Lower bounds from spin-reflection positivity for benzocyclobutadiene in the Pariser–Parr–Pople model

The molecule is C₈H₆, with the SMILES C1=Cc2ccccc21. Its eight carbons, numbered in that order, have one π orbital each, and the nine bonds are 1–2–…–8, 1–8 and 3–8. The Hamiltonian is H = −t Σ hᵢⱼ + U Σ nᵢ↑nᵢ↓ + Σ Vᵢⱼ(nᵢ − 1)(nⱼ − 1), where hᵢⱼ = Σσ (c†ᵢσ cⱼσ + h.c.) hops along a bond. Here t = 2.4 eV and U = 11.26 eV. The geometry is idealized as flat, with bonds of 1.4 Å and regular rings. The last sum has each pair of atoms once. At r Å apart, Vᵢⱼ is Ohno's form U/√(1 + (Ur/14.4)²) rounded to 0.01 eV, which at the shortest distances gives 7.59 eV at 1.40 Å, 6.11 eV at 1.98 Å and 5.25 eV at 2.425 Å.

E(M) is the lowest energy of this finite lattice model with eight π electrons and Sᶻ = M, that is, with total spin at least M. We certify these energies and the spin gap.

Bounds are rounded outwards (lower ones down, upper ones up), unless marked ≈. Differences and percentages come from the printed numbers, and errors marked < are rounded up.

Atoms 1, 3, 5 and 7 form one sublattice, against four in the other, and we start from half the difference, M = 0. Exchange particles and holes for the down spins, with a sign on one sublattice. A state becomes a 70×70 matrix W, indexed by the occupations a of four up electrons and b of four down holes. H acts as L(W) = TW + WT + D∘W, where T is the spinless hopping, ∘ multiplies entries, and D(a, b) = ½Σᵢⱼ Vᵢⱼ(aᵢ − bᵢ)(aⱼ − bⱼ) with Vᵢᵢ = 11.26 eV. Moving one electron from atom 1 to 2 costs D = 11.26 − 7.59 = 3.67 eV. The matrix V has no eigenvalue below 1.67 eV, so the cross term −a·Vb is minus a Gram matrix.

Replacing a Hermitian W by |W| can't raise that term and changes no other, so some lowest state has W₀ ⪰ 0 (Lieb). If W ≻ 0 and L(W) ⪰ eW, then E(0) tr(W₀W) = tr(W₀L(W)) ≥ e tr(W₀W). This matrix form of Barta's bound needs only 70×70 factorizations for 4,900 amplitudes. The Hückel levels are ±5.654, ±3.545, ±2.629 and ±0.630 eV. W = 1 has L(W) = 2T, so the lowest four give e ≈ 2×(−12.458) = −24.916 eV. The best determinant found gives −16.88264 eV and a converged Lanczos vector −18.08464 eV. Errors below are measured from the latter, as shares of the correlation energy between the two, 1.20200 eV.

The matrix exp(−βT) is a projected spin-density-wave state, and multiplying its entries by exp(−gD), a Jastrow factor, keeps it positive (β and g are in 1/eV). With tr W² = 1 and δ = 10⁻⁷ added to the diagonal, the largest e and the Rayleigh quotient bracket E(0) (a dash is below −100):

β | g = 0 | g = 0.02 | g = 0.05 | g = 0.07 | g = 0.1
0.3 | [−26.7, −16.6] | [−20.1, −16.5] | [−19.4, −16.1] | [−19.6, −15.7] | [−20.0, −15.0]
0.5 | [–, −17.21] | [−58, −17.47] | [−20.6, −17.59] | [−18.80, −17.51] | [−19.3, −17.20]
0.7 | [–, −17.0] | [−96, −17.47] | [−30, −17.82] | [−20.2, −17.88] | [−19.3, −17.76]
1.5 | [–, −16.7] | [–, −17.28] | [−56, −17.80] | [−44, −17.97] | [−34, −17.999]
3 | [–, −16.6] | [–, −17.21] | [−71, −17.73] | [−53, −17.91] | [−40, −17.95]
10 | [–, −16.6] | [–, −17.19] | [–, −17.71] | [–, −17.89] | [–, −17.93]

The best lower bound here, at β = 0.5 and g = 0.07, errs by 60%, and the best upper bound, at β = 1.5 and g = 0.1, by 7.1%. The latter state's own lower bound is worse than that of W = 1. Lanczos vectors grown from W = 1 needn't be positive, so δ is tuned for their lower bounds.

steps | least eigenvalue of W | δ | E(0) ≥ | error | E(0) ≤ | error
4 | −0.04 | 0.1 | −20.04 | 163% | −15.981 | 175%
8 | −0.006 | 0.1 | −18.97 | 74% | −17.934 | 13%
12 | −0.002 | 0.03 | −18.59 | 42% | −18.074 | 0.89%
16 | −6×10⁻⁵ | 0.003 | −18.184 | 8.3% | −18.08439 | 0.021%
24 | 10⁻⁴ | 10⁻⁴ | −18.0877 | 0.25% | −18.08464 | <0.0009%

After 56 Lanczos steps, W's eigenvalues begin 0.937, 0.235, 0.146, 0.132 and 0.099. With δ = 10⁻⁷ it proves −18.08465 ≤ E(0) ≤ −18.08464 eV, in 0.05 s. Other sectors go the same way.

M | size of W | free electrons | E(M) ≥ | E(M) ≤ | E(M) − E(M − 1)
0 | 70 | −24.916 | −18.0847 | −18.0846 | –
1 | 56 | −23.656 | −17.0280 | −17.0279 | [1.0566, 1.0568]
2 | 28 | −18.398 | −13.0628 | −13.0627 | [3.9651, 3.9653]
3 | 8 | −11.308 | −7.9187 | −7.9186 | [5.1440, 5.1442]
4 | 1 | 0.000 | 0.0000 | 0.0000 | [7.9186, 7.9187]

So the ground state is a singlet, and the lowest state of higher spin is 1.0566 to 1.0568 eV above it, against 1.260 eV for free electrons.